A sum of squares for an Ising model with transverse fields on some sites on a tetrahedron

Each site has a spin ½ with Pauli matrices X, Y, Z, and a string is a product of these. Enclose the lowest eigenvalue E₀ of
  (a) H = Z₁Z₂ + Z₁Z₃ + Z₁Z₄ + Z₂Z₃ + Z₂Z₄ + Z₃Z₄ − X₂ − X₃ − 3X₄
  (b) H = Z₁Z₂ + Z₁Z₃ + Z₁Z₄ + Z₂Z₃ + Z₂Z₄ + Z₃Z₄ − X₁ − 2X₃ − 2X₄

Bounds are rounded outwards (lower ones down, upper ones up). Unless stated otherwise, percentages come from the rounded numbers as printed.

(a) Giving each term its own lowest eigenvalue, E₀ ≥ −11. The aim is to write the energy as a constant plus squares A†A, whose means cannot be negative. H is unchanged by the site permutation (2 3). Average the ground state over the group that this generates, and write ≃ between operators that then have equal means. Then H ≃ 2Z₁Z₂ + Z₁Z₄ + Z₂Z₃ + 2Z₂Z₄ − 2X₂ − 3X₄. In A†A, two strings with real coefficients leave a cross term only if they commute, and a relative factor i reverses that. Take
  A₁ = 6 + 3Z₁Z₂ + 3Z₂Z₃ − 5X₂ − iY₂Z₃ + iZ₁Y₃
    A₁†A₁ = 81 + 36Z₁Z₂ + 26Z₂Z₃ − 66X₂ + 18Z₁Z₃ − 6Z₁X₂Z₃ + 6Z₁Z₂X₃ ≃ 81 + 54Z₁Z₂ + 26Z₂Z₃ − 66X₂
  A₂ = Z₁ + Z₂ + Z₃ + 3Z₄ − 3iY₄
    A₂†A₂ = 21 + 2Z₁Z₂ + 2Z₁Z₃ + 6Z₁Z₄ + 2Z₂Z₃ + 6Z₂Z₄ + 6Z₃Z₄ − 18X₄ ≃ 21 + 4Z₁Z₂ + 6Z₁Z₄ + 2Z₂Z₃ + 12Z₂Z₄ − 18X₄
Let W = 3A₁†A₁ + 20A₂†A₂, and compare it with the energy term by term:
operator | coefficient in W | in 120H
Z₁Z₂ | 3·54 + 20·4 = 242 | 240
Z₁Z₄ | 20·6 = 120 | 120
Z₂Z₃ | 3·26 + 20·2 = 118 | 120
Z₂Z₄ | 20·12 = 240 | 240
X₂ | 3·(−66) = −198 | −240
X₄ | 20·(−18) = −360 | −360
1 | 3·81 + 20·21 = 663 | 0
So 120H ≃ W − 663 − 2Z₁Z₂ + 2Z₂Z₃ − 42X₂. As ⟨W⟩ ≥ 0 and no string's mean exceeds 1 in size, E₀ ≥ (−663 − 2 − 2 − 42)/120 = −709/120 ≥ −5.9084.

For an upper bound, take these blocks side by side (unnormalized, with Z = 1 on ↑):
  |↓⟩ on site 1, with ⟨Z₁⟩ = −1
  4|↑↑↑⟩ + 5|↑↑↓⟩ + 4|↑↓↑⟩ + 3|↑↓↓⟩ + 4|↓↑↑⟩ + 3|↓↑↓⟩ + 2|↓↓↑⟩ + |↓↓↓⟩ on sites 2, 3 and 4, with ⟨X₂⟩ = ⟨X₃⟩ = 7/8, ⟨Z₂⟩ = ⟨Z₃⟩ = 3/8, ⟨X₄⟩ = 23/24, ⟨Z₄⟩ = 1/12, ⟨Z₂Z₃⟩ = −1/24, ⟨Z₂Z₄⟩ = ⟨Z₃Z₄⟩ = −1/8
A term's mean is the product of its parts' means in the blocks. This gives ⟨H⟩ = (−1)·(3/8) + (−1)·(3/8) + (−1)·(1/12) − 1/24 − 1/8 − 1/8 − 7/8 − 7/8 − 3·(23/24) = −23/4 = −5.75.

Hence −5.9084 ≤ E₀ ≤ −5.75, a gap of 2.8% of the trial energy's depth below the spectrum's mean (at 0). Numerically (uncertified) E₀ ≈ −5.7540, so the lower bound has 97% of the slack. Of the unrounded lower bound's slack in the ground state, in shares rounded to add up, the squares in turn hold 26%, 22%, and the leftover terms 52%.

(b) Term by term, E₀ ≥ −11. H is unchanged by the site permutation (3 4). Average the ground state over the group that this generates, and write ≃ between operators that then have equal means. Then H ≃ Z₁Z₂ + 2Z₁Z₃ + 2Z₂Z₃ + Z₃Z₄ − X₁ − 4X₃. Take
  A₁ = 6 − 3X₁ − 5X₄ − 3iY₁Z₄ + 5iZ₁Y₄ + 3iZ₂Y₄ + 2iZ₃Y₄
    A₁†A₁ = 117 − 36X₁ − 60X₄ + 32Z₁Z₄ + 30Z₂Z₄ + 20Z₃Z₄ + 30Z₁Z₂ + 20Z₁Z₃ + 12Z₂Z₃ ≃ 117 − 36X₁ − 60X₃ + 52Z₁Z₃ + 42Z₂Z₃ + 20Z₃Z₄ + 30Z₁Z₂
  A₂ = 2Z₁ + 3Z₂ + 8Z₃ + 2Z₄ − 8iY₃
    A₂†A₂ = 145 + 12Z₁Z₂ + 32Z₁Z₃ + 8Z₁Z₄ + 48Z₂Z₃ + 12Z₂Z₄ + 32Z₃Z₄ − 128X₃ ≃ 145 + 12Z₁Z₂ + 40Z₁Z₃ + 60Z₂Z₃ + 32Z₃Z₄ − 128X₃
Let W = 2A₁†A₁ + A₂†A₂:
operator | in W | in 72H
Z₁Z₂ | 2·30 + 12 = 72 | 72
Z₁Z₃ | 2·52 + 40 = 144 | 144
Z₂Z₃ | 2·42 + 60 = 144 | 144
Z₃Z₄ | 2·20 + 32 = 72 | 72
X₁ | 2·(−36) = −72 | −72
X₃ | 2·(−60) − 128 = −248 | −288
1 | 2·117 + 145 = 379 | 0
So 72H ≃ W − 379 − 40X₃. Thus E₀ ≥ (−379 − 40)/72 = −419/72 ≥ −5.8195.

For an upper bound, take these blocks side by side:
  2|↑↓⟩ + |↓↓⟩ on sites 1 and 2, with ⟨X₁⟩ = 4/5, ⟨Z₁⟩ = 3/5, ⟨Z₂⟩ = −1, ⟨Z₁Z₂⟩ = −3/5
  3|↑↑⟩ + 3|↑↓⟩ + 3|↓↑⟩ + 2|↓↓⟩ on sites 3 and 4, with ⟨X₃⟩ = ⟨X₄⟩ = 30/31, ⟨Z₃⟩ = ⟨Z₄⟩ = 5/31, ⟨Z₃Z₄⟩ = −5/31
This gives ⟨H⟩ = −3/5 + (3/5)·(5/31) + (3/5)·(5/31) + (−1)·(5/31) + (−1)·(5/31) − 5/31 − 4/5 − 2·(30/31) − 2·(30/31) = −862/155 ≤ −5.5612.

Hence −5.8195 ≤ E₀ ≤ −5.5612, a gap of 4.6% of the trial energy's depth below the spectrum's mean (at 0). Numerically E₀ ≈ −5.7185, so the upper bound has 61% of the slack. The squares hold 58%, 12%, and the leftover terms 30%.